Charge transfer with four strictly correlated electrons on 8 sites of a face-centred cubic lattice

A finite lattice model has four electrons, at most one per site. With coordinates in units of 1/√2, the sites are A (0,0,0), B (1,0,1), C (0,1,1), D (2,1,1), E (1,2,1), F (3,2,1), G (0,0,2), H (2,0,2). The softened Coulomb pair energy 200/√(r² + 1) is rounded to w = 141, 115, 100, 89, 82, 71 at squared distances r² = 1, 2, 3, 4, 5, 7. For 0 ≤ x ≤ 0.6 the mean occupations are ρ = A 0.4 + x, B 1 − x, C 0.6 − x, D 0.6 − x, E 0.3, F 0.2 + x, G 0.5, H 0.4 + x. A plan is a mixture of configurations (lists of occupied sites) with these means, and V(x) is the least mean repulsion of any plan.

The pair energies are
    B   C   D   E   F   G   H
A 141 141 100 100  71 115  89
B     141 141 115  89 141 141
C         115 141  82 141 100
D             141 141 100 141
E                 115 100 100
F                      71 100
G                         115

Lower bounds. For a potential u on the sites, let c be the least of repulsion minus summed u over the 70 configurations. Averaging over a plan gives V(x) ≥ c + Σ u_i ρ_i(x), a line of slope u_A + u_F + u_H − u_B − u_C − u_D. Each u below is optimal at the stated x, and a configuration that attains c is in brackets.
1. At x = 0, u = (74, 156, 115, 115, 74, 0, 74, 63) has c = 779 − 460 = 319 (ABCD) and Σuρ = 408 − 249x, so V ≥ 727 − 249x.
2. At x = 0.6, u = (41, 111, 63, 92, 55, 0, 41, 55) has c = 631 − 207 = 424 (ABEF) and Σuρ = 279.4 − 170x, so V ≥ 703.4 − 170x.
3. Lines 1 and 2 cross at x ≈ 0.30, where u = (74, 151, 110, 110, 69, 0, 84, 73) has c = 738 − 419 = 319 (ABDG) and Σuρ = 404.5 − 224x, so V ≥ 723.5 − 224x.
4. Lines 1 and 3 cross at x = 0.14, where u = (74, 156, 115, 115, 74, 0, 89, 78) has c = 738 − 434 = 304 (ABDG) and Σuρ = 421.5 − 234x, so V ≥ 725.5 − 234x.
5. Lines 2 and 3 cross at x ≈ 0.37, where u = (59, 129, 84, 99, 58, 0, 62, 62) has c = 686 − 308 = 378 (ABEH) and Σuρ = 335.6 − 191x, so V ≥ 713.6 − 191x.
6. Lines 2 and 5 cross at x ≈ 0.49, where u = (59, 129, 81, 99, 55, 0, 59, 62) has c = 686 − 305 = 381 (ABEH) and Σuρ = 331.4 − 188x, so V ≥ 712.4 − 188x.

Upper bounds. At both ends, and wherever the highest line changes, a plan attains it:
x = 0: 0.3 BCDG + 0.2 ABEH + 0.2 BCFH + 0.1 ABCD + 0.1 ABDG + 0.1 BDEG costs 0.3·779 + 0.2·686 + 0.2·653 + 0.1·779 + 0.1·738 + 0.1·738 = 727.
Lines 1 and 4, x = 1.5/15 = 0.1: 0.3 BCFH + 0.2 ABDG + 0.2 ABEH + 0.2 BCDG + 0.1 ADEG costs 0.3·653 + 0.2·738 + 0.2·686 + 0.2·779 + 0.1·656 = 702.1.
Lines 4 and 3, x = 2/10 = 0.2: 0.4 BCFH + 0.3 ABDG + 0.1 ABEH + 0.1 ADEG + 0.1 AEGH costs 0.4·653 + 0.3·738 + 0.1·686 + 0.1·656 + 0.1·619 = 678.7.
Lines 3 and 5, x = 9.9/33 = 0.3: 0.3 BCFH + 0.2 ABEH + 0.2 ABFG + 0.2 ADGH + 0.1 ADEG costs 0.3·653 + 0.2·686 + 0.2·628 + 0.2·660 + 0.1·656 = 656.3.
Lines 5 and 6, x = 1.2/3 = 0.4: 0.3 ABEH + 0.2 AFGH + 0.2 BCFH + 0.1 ABFG + 0.1 ADFG + 0.1 ADGH costs 0.3·686 + 0.2·561 + 0.2·653 + 0.1·628 + 0.1·598 + 0.1·660 = 637.2.
Lines 6 and 2, x = 9/18 = 0.5: 0.4 AFGH + 0.3 ABEH + 0.1 ABFH + 0.1 ADFG + 0.1 BCFH costs 0.4·561 + 0.3·686 + 0.1·631 + 0.1·598 + 0.1·653 = 618.4.
x = 0.6: 0.5 AFGH + 0.2 ABEH + 0.2 ABFH + 0.1 AEFH costs 0.5·561 + 0.2·686 + 0.2·631 + 0.1·575 = 601.4.
Mixing neighbouring plans attains it in between, so V is exact throughout. Its greatest sag below its end-to-end chord is 7.9, and relative to that the largest gap was 50% with 2 lines, 30% with 3 or 4 and 3.3% with 5.

At a kink two potentials are optimal, so their difference stops a combination of counts n from fluctuating:
x | slope | in every optimal plan
0.1 | −249 → −234 | n(GH) = 1
0.2 | −234 → −224 | n(AF) = 1
0.3 | −224 → −191 | 11n(F) − 4n(A) − 11n(BG) − 15n(C) = −15
0.4 | −191 → −188 | n(CEG) = 1
0.5 | −188 → −170 | 18n(EF) + 11n(DH) = 29
For any bias b between −224 and −191, V(x) − bx is least at x = 0.3.